Local energies of the spin-(½, 1) XYZ chain

Each cell n ∈ ℤ has spins aₙ and bₙ of lengths ½ and 1 (ħ = 1), and

H = Σₙ [aˣₙbˣₙ + bˣₙaˣₙ₊₁ + 0.5 (aʸₙbʸₙ + bʸₙaʸₙ₊₁) + 0.2 (aᶻₙbᶻₙ + bᶻₙaᶻₙ₊₁)].

Bound the ground-state energy per cell, e, by Barta's inequality with Jastrow functions.

Bounds are rounded outwards (lower ones down, upper ones and ⟨H⟩ up), but a fraction's decimal after ≈ is rounded to the nearest. Gaps come from the printed bounds.

Turning every aₙ by π about z leaves no positive off-diagonal element. The ground state is then nonnegative, so for any ψ > 0, e is an average of the local energy Hψ/ψ per cell over configurations, and at least its minimum. For spins of length s and z component m, put ψ = φ Π √binomial(2s, s + m). A step from m to m ± 1 then contributes s ∓ m in place of a square root. A pattern lists the sites in the order a₁, b₁, a₂, … and repeats. In patterns, +, 0 and − are m = 1, 0 and −1.

For φ = 1 the local energy is −0.3 on ↑+, −1 on ↑0, −1.7 on ↑−, −0.65 on ↑+↑0 and −1.35 on ↑0↑−, and a search of all patterns finds nothing lower than −1.7.

For φ = Πₙ u^((bᶻₙ)²), lowering aᶻₙ and lowering bᶻₙ multiplies φ by u^(−2bᶻₙ + 1); lowering aᶻₙ and raising bᶻₙ, by u^(2bᶻₙ + 1); lowering bᶻₙ and lowering aᶻₙ₊₁, by u^(−2bᶻₙ + 1); lowering bᶻₙ and raising aᶻₙ₊₁, by u^(−2bᶻₙ + 1) (with the values before the move).

pattern | local energy | at u = 4/3
↑+ | 0.2 − 0.5u⁻¹ | −0.1750
↑0 | −u | −1.3333
↑− | −0.2 − 1.5u⁻¹ | −1.3250
↑+↑0 | 0.1 − 0.25u⁻¹ − 0.5u | −0.7542
↑0↑− | −0.1 − 0.75u⁻¹ − 0.5u | −1.3292

Each piece of the local energy depends on at most two consecutive spins, so a configuration is a path through overlapping words, and the lowest is a cycle. The table shows a few, including the lowest from a search of them all, the pattern ↑0, so e ≥ −4/3 ≈ −1.3333.

For φ = Πₙ u^(2 (aᶻₙbᶻₙ + bᶻₙaᶻₙ₊₁)), lowering aᶻₙ and lowering bᶻₙ multiplies φ by u^(−2bᶻₙ₋₁ − 2bᶻₙ − 2aᶻₙ₊₁ + 1); lowering aᶻₙ and raising bᶻₙ, by u^(−2bᶻₙ₋₁ − 2bᶻₙ + 2aᶻₙ₊₁ − 1); lowering bᶻₙ and lowering aᶻₙ₊₁, by u^(−2aᶻₙ − 2bᶻₙ − 2bᶻₙ₊₁ + 1); lowering bᶻₙ and raising aᶻₙ₊₁, by u^(−2aᶻₙ + 2bᶻₙ + 2bᶻₙ₊₁ − 1).

pattern | local energy | at u = 8/9
↑+ | 0.2 − 0.5u⁻⁴ | −0.6009
↑0 | −1 | −1.0000
↑− | −0.2 − 1.5u⁴ | −1.1364
↑+↑0 | 0.1 − 0.75u⁻² | −0.8492
↑+↓− | −0.75u⁻² − 0.25u² | −1.14675
↑0↓+↓0↑− | −0.475 − 0.75u² − 0.125u⁴ | −1.1456

With words of four spins, the search finds no cycle below the pattern ↑+↓−, so e ≥ −1.1468.

A matrix-product state of bond dimension 16 gives e ≤ −1.06178. Each row below optimizes one factor for every product of z components of its type and of even degree. Distances count places in the order above. The factors printed above were simplified, so a row of the same type can do better. A gap is the distance to −1.06178 as a fraction of |e| ≈ 1.06178.

products | factors | e ≥ | gap | some lowest patterns | ⟨H⟩ in ψ | time
one site | 1 | −1.329 | 25% | ↑0, ↓+ | −0.960 | 0.01 s
pairs, distance ≤ 1 | 3 | −1.1462 | 8.0% | ↑+↓−, ↑0↓0, ↑−↓+ | −1.0530 | 0.02 s
pairs, distance ≤ 2 | 5 | −1.097 | 3.3% | ↑0↓0, ↑0↑−↑−, ↓+↓+↓0 | −1.0594 | 0.04 s
pairs, distance ≤ 3 | 7 | −1.090 | 2.7% | ↑0↓0, ↑+↑0↓−↓0, ↑0↑0↓0↓0 | −1.0601 | 0.05 s
pairs, distance ≤ 4 | 9 | −1.087 | 2.4% | ↑+, ↑+↑−↑−, ↑0↓+↓0 | −1.0604 | 0.2 s
degree ≤ 4, distance ≤ 2 | 9 | −1.089 | 2.6% | ↑+, ↑+↓−, ↑0↑− | −1.06084 | 0.04 s
degree ≤ 4, distance ≤ 3 | 19 | −1.076 | 1.3% | ↑+, ↑+↓−↓+, ↑+↑0↓−↓0 | −1.06164 | 0.1 s

So local energies and that state give −1.076 ≤ e ≤ −1.06178. The lower bound comes from the optimized factors of the row “degree ≤ 4, distance ≤ 3”, by a separate certificate that is not printed. For comparison, locally translation-invariant density matrices on six spins give e ≥ −1.06198 (0.3 s), a gap of 0.00020, which is 71 times narrower than the 0.01422 of local energies. Altogether, with those density matrices, −1.06198 ≤ e ≤ −1.06178.